Proving the ground-state spin of a seven-site cluster with 10 bonds as the repulsion varies

The seven sites have one orbital each, and the 10 bonds are 1–2–3–4, 1–5, 1–6, 1–7, 2–4, 2–5, 2–6 and 2–7. The Hamiltonian is H = −t Σ hᵢⱼ + Σ εᵢnᵢ + U Σ nᵢ↑nᵢ↓, where hᵢⱼ = Σσ (c†ᵢσ cⱼσ + h.c.) hops along a bond. Here t = 1, so energies are in units of t. The site energy εᵢ is 3 on site 2, and 0 elsewhere.

E(S) is the finite model's lowest energy with seven electrons and total spin S. Which spin is lowest at each point of 3 ≤ U ≤ 12?

Lower bounds are rounded down, intervals where the spin is proved are rounded inwards, and those that contain a crossing outwards. Percentages come from the printed intervals.

The one-electron levels are −2.602, −1.184, 0 (twice), 1, 1.649 and 4.137, so seven free electrons leave an open shell, with three in the two orbitals at 0. Values on a grid prove nothing in between, but each E is a minimum of functions linear in U, and so is concave. It therefore lies above the chord through any two lower bounds, between their points, and below the straight line ⟨H(U)⟩ of any one trial state, whose slope is that state's number of doubly occupied sites. The lower bounds below come from verified Cholesky factorizations (the numbers of multiplets are 784 for S = 1/2 and 392 for S = 3/2; 2.1 s in all), and the lines from the lowest state at each point, rounded upwards.

U | E(1/2) ≥ | line above E(1/2) | E(3/2) ≥ | line above E(3/2) | other spins ≥
3 | −2.9817 | −6.6461 + 1.2215U | −2.6289 | −5.8942 + 1.0885U | −1.3799
5 | −0.9198 | −5.0932 + 0.8347U | −0.8391 | −4.3121 + 0.6947U | −0.1626
5.5 | −0.5278 | −4.5635 + 0.7338U | −0.5154 | −3.8239 + 0.6016U | 0.0846
5.6 | −0.4554 | −4.4529 + 0.7139U | −0.4561 | −3.7272 + 0.5842U | 0.1313
6 | −0.1855 | −4.0023 + 0.6362U | −0.2357 | −3.3501 + 0.5191U | 0.3089
6.8 | 0.1478 | −2.1285 + 0.3348U | 0.1346 | −2.6647 + 0.4117U | 0.6221
7 | 0.2134 | −2.0313 + 0.3207U | 0.2147 | −2.5103 + 0.3894U | 0.6922
8 | 0.5030 | −1.5887 + 0.2615U | 0.5562 | −1.8387 + 0.2994U | 0.9991
10 | 0.9397 | −0.8806 + 0.1821U | 1.0359 | −0.8861 + 0.1923U | 1.4405
12 | 1.2512 | −0.346 + 0.1332U | 1.3569 | −0.2527 + 0.1342U | 1.7307

The lines above E(1/2) from U = 10 and 12 meet at U ≈ 10.9325, at a height of 1.1102. The nearest rival chord, under E(3/2), is at 1.1856 there and clears both ends too, so S = 1/2 on that whole interval. Between U = 7 and 6.8, the chord under E(3/2) minus the line −2.0313 + 0.3207U above E(1/2) goes from 0.0011 to −0.01486, which gives S = 1/2 from 7 down to 6.987. Between U = 6 and 5.6, the chord under E(1/2) minus the line −3.3501 + 0.5191U above E(3/2) goes from 0.0500 to −0.01226, which gives S = 3/2 from 6 down to 5.679. The points were chosen one at a time, each near the middle of a long stretch that was still open. Using every interval's chords and the lines from its two ends, they decide this much:

point added | proved | share of the range left open
3 and 12 | S = 1/2 on (3, 3.45) and (11.67, 12) | 91%
8 | S = 1/2 on (3, 3.6), (7.86, 8.86) and (10.44, 12) | 65%
6 | S = 1/2 on (3, 3.83), (7.61, 8.86) and (10.44, 12); S = 3/2 on (5.88, 6.28) | 55%
5 | S = 1/2 on (3, 5.34), (7.61, 8.86) and (10.44, 12); S = 3/2 on (5.77, 6.28) | 37%
10 | S = 1/2 on (3, 5.34) and (7.61, 12); S = 3/2 on (5.77, 6.28) | 20%
7 | S = 1/2 on (3, 5.34) and (7, 12); S = 3/2 on (5.77, 6.41) | 11%
6.8 | S = 1/2 on (3, 5.34) and (6.99, 12); S = 3/2 on (5.77, 6.96) | 5.1%
5.5 | S = 1/2 on (3, 5.569) and (6.987, 12); S = 3/2 on (5.654, 6.965) | 1.2%
5.6 | S = 1/2 on (3, 5.591) and (6.987, 12); S = 3/2 on (5.598, 6.965) | 0.32%

The doublet and the quartet cross somewhere in 5.591 ≤ U ≤ 5.598. At U = 5.6 their lines' slopes are 0.7139 and 0.5842, so raising U favours the quartet. The quartet and the doublet cross somewhere in 6.965 ≤ U ≤ 6.987. At U = 7 their lines' slopes are 0.3894 and 0.3207, so raising U favours the doublet.